A moment hierarchy for spins 5/2 on a 2×5 grid

All 10 sites have spin s = 5/2. H = Σ J Sᵢ·Sⱼ over 13 bonds:
J = 1 on 1–2, 1–6, 2–3, 2–7, 3–4, 3–8, 4–5, 4–9, 5–10, 6–7, 7–8, 8–9, 9–10
It has 6.0×10⁷ states and 4 site symmetries. Enclose its ground-state energy E₀.

Bounds, including those in the coupled state's steps, are rounded outwards (lower ones down, upper ones up). Gaps and percentages come from the printed bounds.

Luttinger–Tisza. As a matrix, J + diag(μ) ⪰ 0 for μ = 2 on {1,5,6,10} and 3 on {2,3,4,7,8,9}. Then H + ½Σ μSᵢ² is a sum of squares, and E₀ ≥ −½Σ μ s(s+1) = −½(4×2×8.75 + 6×3×8.75) ≥ −113.750. With s² instead, unentangled states have ⟨H⟩ ≥ −81.250.

Or split H into solvable pieces and their symmetry images, and add up the minima. S(A) sums the spins on the sites A:
  0.5 S₂·S(1,3,7) ≥ −0.5×(5/2)×(15/2 + 1) = −10.625; likewise S₄·S(3,5,9), S₇·S(2,6,8) and S₉·S(4,8,10)
  0.5 S₃·S(2,4,8) ≥ −0.5×(5/2)×(15/2 + 1) = −10.625; likewise S₈·S(3,7,9)
  0.5 S₁·S(2,6) ≥ −0.5×(5/2)×(5 + 1) = −7.5; likewise S₅·S(4,10), S₆·S(1,7) and S₁₀·S(5,9)
Pairs in several pieces get their full J: 2×0.5 = 1 on 1–2, 1–6, 2–3, 2–7, 3–8 (and pairs equivalent by symmetry). So E₀ ≥ −4×10.625 − 2×10.625 − 4×7.5 = −93.75. Luttinger–Tisza's optimum would make 0.5 S₂·S(1,3,7) ≈ −13.1, below its minimum.

From above, couple spins of sizes a and b to c (a ⊗ b → c), step by step. In a coupled state Sᵢ acts as gᵢS(A) (projection theorem), with g = 1 at first. Joining A to B adds the energy K times the product S(A)·S(B), where K = Σ J gᵢgⱼ over the bonds between them:
  Align S(1,3,7) to 15/2: g = 1/3.
  Align S(4,8,10) to 15/2: g = 1/3.
  S(1,3,7) with S₂, 15/2 ⊗ 5/2 → 5: product (30 − 63.75 − 8.75)/2 = −21.25, K = 3×1×(1/3) = 1, energy −21.25; g scales by (63.75 − 21.25)/30 = 17/12 and −5/12.
  S(1,2,3,7) with S₅, 5 ⊗ 5/2 → 15/2: product (63.75 − 30 − 8.75)/2 = 12.5, K = 0, energy 0; g scales by (30 + 12.5)/63.75 = 2/3 and 1/3.
  S(1,2,3,5,7) with S₆, 15/2 ⊗ 5/2 → 5: product (30 − 63.75 − 8.75)/2 = −21.25, K = 2×1×(17/54) = 17/27, energy −1445/108; g scales by (63.75 − 21.25)/30 = 17/12 and −5/12.
  S(1,2,3,5,6,7) with S₉, 5 ⊗ 5/2 → 15/2: product (63.75 − 30 − 8.75)/2 = 12.5, K = 0, energy 0; g scales by (30 + 12.5)/63.75 = 2/3 and 1/3.
  S(1,2,3,5,6,7,9) with S(4,8,10), 15/2 ⊗ 15/2 → 0: product (0 − 63.75 − 63.75)/2 = −63.75, K = 3×1×(289/972)×(1/3) + 2×1×(17/54)×(1/3) + 3×1×(1/3)×(1/3) = 817/972, energy < −53.584.
So E₀ ≤ −21.25 − 1445/108 − 53.584 < −88.213, with S = 0.

Matrix-product states of spin 0 keeping 10, 30 and 100 multiplets (1 s) certify E₀ ≤ −91.445, −91.4562 and −91.4562. From below, minimize ⟨H⟩ over moments that obey ⟨O†O⟩ ≥ 0 for O in a growing span of operators, and two commutator conditions that any ground state meets. Quadratics are Sᵢ·Sⱼ, Sᵢ×Sⱼ and the symmetric traceless tensors SᵢᵃSⱼᵇ (also with i = j). Gaps are relative to the best trial energy, −91.4562:
  the identity and the 10 spins, which is Luttinger–Tisza with the best μ (15 moments, <0.1 s): E₀ ≥ −113.750, gap 24%
  + quadratics on the 13 bonds (116 moments, <0.1 s): E₀ ≥ −91.951, gap 0.54%
  + quadratics on 27 pairs within distance 2 (239 moments, 0.2 s): E₀ ≥ −91.637, gap 0.20%
  + quadratics on all 45 pairs (300 moments, 0.3 s): E₀ ≥ −91.568, gap 0.12%
  + ⟨[H, Sᵢ·Sⱼ×Sₖ]⟩ = 0 (300 moments, 0.3 s): E₀ ≥ −91.543, gap 0.095%
  + ⟨[O†, [H, O]]⟩ ≥ 0 (300 moments, 1 s): E₀ ≥ −91.517, gap 0.066%
  + Sᵢ(Sⱼ·Sₖ) and Sᵢ·Sⱼ×Sₖ on connected sites (1096 moments, 3 s): E₀ ≥ −91.4602, gap 0.0044%
So −9.14602 ≤ E₀/10 ≤ −9.14562. Entanglement gains at least −81.25 + 91.4562 = 10.2062, and the enclosure's width, 0.004, is 0.039% of that.

The quadratics gain 22.182 in reaching −91.568. That bound falls to −93.056 (7% of the gain lost) without Sᵢ·Sⱼ, falls to −106.672 (68% of the gain lost) without Sᵢ×Sⱼ and barely changes without the tensors.

Uncertified mean ⟨Sᵢ·Sⱼ⟩ in the last relaxation (trial state in brackets), for 29 of the 45 pairs:
  distance 1: −7.10 (−7.10) on 4 pairs like 1–2, −7.54 (−7.54) on 2 pairs like 1–6, −6.79 (−6.78) on 4 pairs like 2–3, −6.91 (−6.91) on 2 pairs like 2–7, −7.00 (−7.00) on 3–8
  distance 2: 5.73 (5.73) on 4 pairs like 1–3, 6.15 (6.15) on 4 pairs like 1–7
  distance 3: −5.31 (−5.32) on 4 pairs like 1–4
  distance 4: 5.03 (5.03) on 2 pairs like 1–5
  distance 5: −5.13 (−5.13) on 2 pairs like 1–10
The pieces' gap of 2.5% arises as the trial state's unrounded correlations give 0.5 S₂·S(1,3,7) ≈ −10.40 against −10.625, 0.5 S₃·S(2,4,8) ≈ −10.29 against −10.625 and 0.5 S₁·S(2,6) ≈ −7.32 against −7.5.

With ⟨H⟩ at most the trial energy, quadratics and commutators certify that in any ground state ⟨Sᵢ·Sⱼ⟩, averaged over the 4 pairs like 2–3, is in [−6.82, −6.74], below the unentangled limit −6.25. Likewise S(S+1) ≤ 0.3, so the total spin is 0. As no loop is frustrated, Lieb–Mattis agrees.